Casimir bounds for Fe₆Ni₆ as a 12-site fragment of the kagome lattice

Sites 1, 2, 3, 5, 6, 10 are Fe³⁺ (s = 5/2); sites 4, 7, 8, 9, 11, 12 are Ni²⁺ (s = 1). H = Σ J Sᵢ·Sⱼ over 16 bonds (model values, cm⁻¹):
J = 30 on 3–7, 6–7
J = 12 on 4–8, 4–9, 7–8, 7–11, 8–9, 8–11, 11–12
J = 10 on 1–2, 1–3, 2–3, 3–6, 5–6, 5–10, 6–10
Bound E₀, the lowest of its 3.4×10⁷ energies, by splitting H into solvable pieces.

Bounds are rounded outwards (lower ones down, upper ones up). Gaps, the slack and its shares come from the printed numbers.

If H is a sum of pieces, E₀ is at least the sum of their lowest eigenvalues. S(A) sums the spins on the sites A, so S(A)² = Σ s(s+1) + 2Σ Sᵢ·Sⱼ. Two such spins of sizes a and b, coupled to c (written a ⊗ b → c), have S(A)·S(B) = [c(c+1) − a(a+1) − b(b+1)]/2. Images are under the 16 symmetries generated by (5 10), (1 2), (1 5)(2 10)(3 6) and (4 9).

Minimizing each bond, E₀ ≥ −7×10×(5/2)×(5/2 + 1) − 2×30×1×(5/2 + 1) − 7×12×1×(1 + 1) = −990.5. That would need S₃·S(1,2,6,7) = −3×8.75 − 3.5 = −29.75, below its minimum −23.75.

A star is a site with some of its neighbours. A linear program shares the couplings among stars:
  5 S₃·S(1,2,6,7) ≥ −5×(5/2)×(17/2 + 1) = −118.75; likewise S₆·S(3,5,7,10)
  12 S₇·S(3,6,8) ≥ −12×1×(6 + 1) = −84
  12 S₁₁·S(7,8,12) ≥ −12×1×(3 + 1) = −48
  5 S₁·S(2,3) ≥ −5×(5/2)×(5 + 1) = −75; likewise S₂·S(1,3), S₅·S(6,10) and S₁₀·S(5,6)
  6 S₄·S(8,9) ≥ −6×1×(2 + 1) = −18; likewise S₉·S(4,8)
  13 S₇·S(3,6) ≥ −13×1×(5 + 1) = −78
  6 S₈·S(4,9) ≥ −6×1×(2 + 1) = −18
Pairs in several pieces get their full J: 2×5 = 10 on 1–2, 1–3, 3–6; 13 + 12 + 5 = 30 on 3–7; 2×6 = 12 on 4–8, 4–9 (and pairs equivalent by symmetry). So E₀ ≥ −2×118.75 − 84 − 48 − 4×75 − 2×18 − 78 − 18 = −801.5. No weights do better: ⟨Sᵢ·Sⱼ⟩ = −7.75 on 1–2, 5–10; −7.25 on 1–3, 2–3, 5–6, 6–10; −6.25 on 3–6; −3 on 3–7, 6–7; −1.5 on 4–8, 4–9, 8–9; −1 on 7–8, 7–11, 8–11; −2 on 11–12 obeys all such inequalities at this energy. But it makes S(1,2,3)² = 26.25 + 2×(−7.75 − 2×7.25) = −18.25, below its minimum 0.75.

Adding triangles:
  12 S₇·S(3,6,8) ≥ −12×1×(6 + 1) = −84
  12 S₁₁·S(7,8,12) ≥ −12×1×(3 + 1) = −48
  5 S(1,2,3)² ≥ 5×(1/2)×(3/2) = 3.75; likewise S(5,6,10)²
  5 S(3,6,7)² ≥ 0
  6 S(4,8,9)² ≥ 0
  8 S₇·S(3,6) ≥ −8×1×(5 + 1) = −48
Pairs in several pieces get their full J: 12 + 10 + 8 = 30 on 3–7 (and pairs equivalent by symmetry). Subtract the squares' s(s+1) terms, 23×2 + 40×8.75 = 396. So E₀ ≥ −84 − 48 + 2×3.75 − 48 − 396 = −568.5.

S(A)², S(B)² and S(A)·S(B) commute, so mixed pieces are solvable too, bonded or not:
  12.3 S₇·S(3,6,8,11) + 1.65 S(3,6,8,11)² is least at 1 ⊗ 3 → 2: 12.3×(−4) + 1.65×12 = −29.4
  −3.3 S(8,11)·S(3,6,7) + 2.85 S(8,11)² + 0.55 S(3,6,7)² is least at 0 ⊗ 0 → 0: −3.3×0 + 2.85×0 + 0.55×0 = 0
  −3 S(7,8)·S(11,12) + 3 S(11,12)² is least at 2 ⊗ 1 → 3: −3×2 + 3×2 = 0
  6 S₁₁·S(7,8,12) + 1.5 S(7,8,12)² is least at 1 ⊗ 2 → 1: 6×(−3) + 1.5×6 = −9
  5 S(1,2,3)² ≥ 5×(1/2)×(3/2) = 3.75; likewise S(5,6,10)²
  6 S(4,8,9)² ≥ 0
  16.6 S₇·S(3,6) + 2.8 S(3,6)² is least at 1 ⊗ 2 → 1: 16.6×(−3) + 2.8×6 = −33
Pairs in several pieces get their full J: 5.6 + 3.3 + 1.1 = 10 on 3–6; 16.6 + 12.3 + 1.1 = 30 on 3–7; 3.3 − 3.3 = 0 on 3–8, 3–11; 12.3 + 3 − 3.3 = 12 on 7–8; 12.3 + 6 − 3 − 3.3 = 12 on 7–11; 3 − 3 = 0 on 7–12, 8–12; 6 + 5.7 + 3.3 − 3 = 12 on 8–11; 2×6 = 12 on 11–12 (and pairs equivalent by symmetry). Subtract the squares' s(s+1) terms, 38.05×2 + 40×8.75 = 426.1. So E₀ ≥ −29.4 − 9 + 2×3.75 − 33 − 426.1 = −490.

Any state's mean energy bounds E₀ from above. A collinear state with 3, 4, 6, 11 down frustrates 1–2, 3–6, 5–10, 7–8, 8–9 and gives −2×75 − 4×62.5 − 5×12 + 2×12 + 3×62.5 = −248.5. In a coupled state Sᵢ acts as gᵢS(A) (projection theorem), with g = 1 at first. Joining A to B adds the energy K times the product S(A)·S(B), where K = Σ J gᵢgⱼ over the bonds between them:
  Align S(8,12) to 2: g = 1/2.
  S₅ with S₁₀, 5/2 ⊗ 5/2 → 2: product (6 − 8.75 − 8.75)/2 = −5.75, K = 10, energy −57.5; g scales by 1/2 and 1/2.
  S(5,10) with S₆, 2 ⊗ 5/2 → 1/2: product (0.75 − 6 − 8.75)/2 = −7, K = 2×10×(1/2) = 10, energy −70; g scales by (6 − 7)/0.75 = −4/3 and 7/3.
  S(8,12) with S₁₁, 2 ⊗ 1 → 1: product (2 − 6 − 2)/2 = −3, K = 2×12×(1/2) = 12, energy −36; g scales by (6 − 3)/2 = 3/2 and −1/2.
  S(8,11,12) with S₉, 1 ⊗ 1 → 1: product (2 − 2 − 2)/2 = −1, K = 12×(3/4) = 9, energy −9; g scales by 1/2 and 1/2.
  S(5,6,10) with S₇, 1/2 ⊗ 1 → 1/2: product (0.75 − 0.75 − 2)/2 = −1, K = 30×(7/3) = 70, energy −70; g scales by (0.75 − 1)/0.75 = −1/3 and 4/3.
  S₄ with S(8,9,11,12), 1 ⊗ 1 → 0: product (0 − 2 − 2)/2 = −2, K = 12×(3/8) + 12×(1/2) = 10.5, energy −21.
  S₁ with S₂, 5/2 ⊗ 5/2 → 2: product (6 − 8.75 − 8.75)/2 = −5.75, K = 10, energy −57.5; g scales by 1/2 and 1/2.
  S₃ with S(5,6,7,10), 5/2 ⊗ 1/2 → 2: product (6 − 8.75 − 0.75)/2 = −1.75, K = 10×(−7/9) + 30×(4/3) = 290/9, energy −1015/18; g scales by (8.75 − 1.75)/6 = 7/6 and −1/6.
  S(1,2) with S(3,5,6,7,10), 2 ⊗ 2 → 0: product (0 − 6 − 6)/2 = −6, K = 2×10×(1/2)×(7/6) = 35/3, energy −70.
So E₀ ≤ −2×57.5 − 3×70 − 36 − 9 − 21 − 1015/18 = −8053/18, with S = 0.

method | certified E₀ | relative gap to −460.75
16 bonds | ≥ −990.50 | 115%
+ 54 stars | ≥ −801.50 | 74%
+ 5 triangles | ≥ −568.50 | 23%
8 pieces as above | ≥ −490.00 | 6.3%
best mixed pieces found on pairs, ≤ 6 connected sites, stars or bicliques (0.2 s) | ≥ −485.70 | 5.4%
SDP, ⟨O†O⟩ ≥ 0 for O linear in the spins (26 moments, <0.1 s) | ≥ −536.01 | 16%
SDP, O quadratic (530 moments, 0.5 s) | ≥ −468.86 | 1.8%
collinear | ≤ −248.50 | 46%
coupled | ≤ −447.38 | 2.9%
matrix-product state (26 multiplets kept, S = 0, 2 s) | ≤ −460.75 | 0

Uncertified ⟨Sᵢ·Sⱼ⟩, averaged over images, in the matrix-product state (coupled state in brackets): −5.75 (−5.75) on 1–2, −3.38 (−3.50) on 1–3, −1.27 (1.36) on 3–6, −2.09 (−2.33) on 3–7, −0.90 (−0.75) on 4–8, −1.00 (−1.00) on 4–9, −0.30 (0.00) on 7–8, −0.30 (0.00) on 7–11, −0.85 (−1.50) on 8–11, −1.80 (−1.50) on 11–12. The last split's slack, −460.75 + 490 = 29.25, divides among its pieces by how far their means in that state (from unrounded correlations) exceed their minima:
piece | mean | minimum | share with images
−3.3 S(8,11)·S(3,6,7) + 2.85 S(8,11)² + 0.55 S(3,6,7)² | 7.8 | 0 | 27%
16.6 S₇·S(3,6) + 2.8 S(3,6)² | −27.4 | −33 | 19%
5 S(1,2,3)² | 6.2 | 3.75 | 17%
12.3 S₇·S(3,6,8,11) + 1.65 S(3,6,8,11)² | −24.8 | −29.4 | 16%
6 S₁₁·S(7,8,12) + 1.5 S(7,8,12)² | −6.7 | −9 | 8%
6 S(4,8,9)² | 2.3 | 0 | 8%
−3 S(7,8)·S(11,12) + 3 S(11,12)² | 1.7 | 0 | 6%
Rounding makes the shares total 101%.